Temple's bound for He₃H₅¹⁰⁺ as a piece of the square lattice

Nuclei 1–8, of charges 1, 1, 1, 2, 2, 1, 2, 1, are fixed in the xy plane at (0,0), (0,1), (1,0), (1,1), (1,2), (1,3), (2,1) and (3,1), in units of 1.2. An electron in ℝ³, at distances r₁, …, r₈ from them, has H = −½Δ − 1/r₁ − 1/r₂ − 1/r₃ − 2/r₄ − 2/r₅ − 1/r₆ − 2/r₇ − 1/r₈ in atomic units. We enclose its ground energy E from a trial function's mean ⟨H⟩ and variance σ².

Bounds are rounded outwards (lower ones down, upper ones up), and gaps come from the printed numbers. Each basis's ⟨H⟩ and Eckart's numerator are rounded up, and ρ and Eckart's denominator down.

The point group C₂v makes the sites within {2,3}, {5,7} and {6,8} equivalent. The distances, which the sums use unrounded, are
site | to 1 | to 2 | to 3 | to 4 | to 5 | to 6 | to 7 | to 8 | others' charge/distance, summed | ⟨H⟩ in its 1s orbital
1 | 0 | 1.2 | 1.2 | 1.70 | 2.68 | 3.79 | 2.68 | 3.79 | 4.86 | −4.90
2 | 1.2 | 0 | 1.70 | 1.2 | 1.70 | 2.68 | 2.4 | 3.6 | 5.75 | −5.56
4 | 1.70 | 1.2 | 1.2 | 0 | 1.2 | 2.4 | 1.2 | 2.4 | 6.42 | −8.28
5 | 2.68 | 1.70 | 2.4 | 1.2 | 0 | 1.2 | 1.70 | 2.68 | 5.43 | −7.35
6 | 3.79 | 2.68 | 3.6 | 2.4 | 1.2 | 0 | 2.68 | 3.39 | 4.45 | −4.58

The ground state has no node, so the group leaves it unchanged, and all trial functions below are invariant too. If ρ is at most the next level of that symmetry, then ⟨(H−E)(H−ρ)⟩ ≥ 0, so E ≥ ⟨H⟩ − σ²/(ρ − ⟨H⟩) once ⟨H⟩ < ρ. Birman–Schwinger with N Sturmian shells on each of the 8 sites and a bounded tail certifies these floors under the first three such levels:
N | lowest | second | third | time
2 | −12.8 | −12.4 | −9.65 | 30 ms
4 | −9.08 | −7.77 | −6.27 | 30 ms
6 | −8.68 | −7.04 | −5.72 | 90 ms
8 | −8.61 | −6.91 | −5.62 | 0.2 s
12 | −8.578 | −6.855 | −5.575 | 3.6 s
So take ρ = −6.86.

As a first trial function u, add up
−e^(−0.5rᵢ²) + e^(−4rᵢ²) for i = 2,3;
4e^(−0.5r₄²) + 10e^(−4r₄²);
4e^(−4rᵢ²) for i = 5,7.
With T = −½Δ and V = T − H, normalized u has ⟨T⟩ = 2.22, ⟨V⟩ = 10.51, ‖Tu‖² = 15.82, 2⟨Tu,Vu⟩ = 65.33 and ⟨V²⟩ = 126.28. So ⟨H⟩ is in [−8.29, −8.28] and σ² = ‖Hu‖² − ⟨H⟩² ≈ 15.82 − 65.33 + 126.28 − 68.72, from unrounded integrals, is at most 8.05, which gives E ≥ −8.29 − 8.05/1.42 ≥ −14.0.

Now give each site Gaussians with exponents 0.1×2.5ʲ, j = 0–31 for s, 1–10 for p, 1–6 for d and 2–4 for f, and keep their combinations of that symmetry; the interval integrals take 27 s. Temple uses the Ritz vector, and Lehmann's bound is Temple's maximized over the basis, which grows in j or in angular momentum, whichever gives the smaller σ². The split is the percentage of σ² within 0.06 of a site, from 0.06 to 0.6, and beyond 0.6 (uncertified).
basis | size | ⟨H⟩ | σ² ≤ | split | Temple | Lehmann | its gap/(−E)
s, j≤3 | 20 | −8.327 | 5.75 | 39/53/8 | −12.25 | −11.68 | 39%
s, j≤6 | 35 | −8.523 | 3.80 | 82/15/3 | −10.81 | −10.33 | 21%
s, j≤10 | 55 | −8.530 | 0.972 | 73/15/12 | −9.12 | −9.05 | 6.1%
s, j≤15 | 80 | −8.530 | 0.344 | 23/43/34 | −8.74 | −8.70 | 2.0%
sp, j≤15 | 160 | −8.5622 | 0.109 | 67/19/14 | −8.627 | −8.623 | 0.71%
sp, j≤20 | 185 | −8.5622 | 0.0435 | 18/47/35 | −8.588 | −8.586 | 0.28%
spd, j≤20 | 263 | −8.56439 | 0.00860 | 85/8/7 | −8.5695 | −8.5693 | 0.057%
spd, j≤25 | 288 | −8.56439 | 0.00215 | 39/33/28 | −8.5657 | −8.5655 | 0.013%
spdf, j≤25 | 336 | −8.564428 | 0.00122 | 68/17/15 | −8.56515 | −8.56502 | 0.0069%
spdf, j≤31 | 366 | −8.564428 | 0.000518 | 26/39/35 | −8.56474 | −8.56463 | 0.0024%
In the last row Temple's bound is 0.000518/1.70 ≈ 0.00030 under ⟨H⟩, and beats the Sturmian floor −8.578.

Raising the top exponent from 9.1×10⁶ to 8.9×10⁸ divides σ² by 4.0 and lifts Temple's bound by 0.0038, while the unrounded ⟨H⟩ moves by less than 10⁻⁹. A missing cusp costs variance in proportion to (charge × ψ)² at the site. The best ψ has |ψ| = 0.040 at {1}, |ψ| = 0.15 at {2,3}, |ψ| = 1.5 at {4}, |ψ| = 0.64 at {5,7} and |ψ| = 0.028 at {6,8}, which, counting every site, predicts shares of <1%, <1%, 73%, 27% and <1%; within 0.06 of the sites, the row spd, j≤20 has <1%, <1%, 72%, 27% and <1%.

Leaving out some of the 366 functions moves the two unrounded bounds as follows:
left out | ⟨H⟩ rises by | Lehmann falls by
j>10 | 2.7×10⁻⁵ | 0.37
exponents up to 0.25 | 1.5×10⁻⁶ | 6.0×10⁻⁶
p | 0.0020 | 0.024
d | 0.0016 | 0.013
f | 3.3×10⁻⁵ | 0.00046
those on {1} | 4.3×10⁻⁵ | 0.00052
those on {2,3} | 0.0012 | 0.0054
those on {4} | 0.14 | 0.13
those on {5,7} | 0.053 | 0.033
those on {6,8} | 5.3×10⁻⁵ | 0.00058

The second level's floor from N = 2, −12.4, is under E itself and can't serve as ρ. With ρ = −7.77 from N = 4, Temple's last gap would be 0.00065 in place of 0.00030. Ignoring symmetry, ρ couldn't exceed the first excited level, about −7.04 (uncertified), which would widen the gap at least 1.1-fold. Lehmann's method with two levels under ρ = −5.58 gives E ≥ −8.56454. Its floor for the second level of this symmetry, with the second Ritz value, puts that level in [−6.83452, −6.83434], which is [1.72990, 1.73020] above E. By Eckart's inequality, at most (⟨H⟩ − E)/(ρ − E) ≤ 0.00012/1.70 ≤ 7.1×10⁻⁵ of the last Ritz vector's squared norm lies outside the true state. Altogether −8.56454 ≤ E ≤ −8.564428.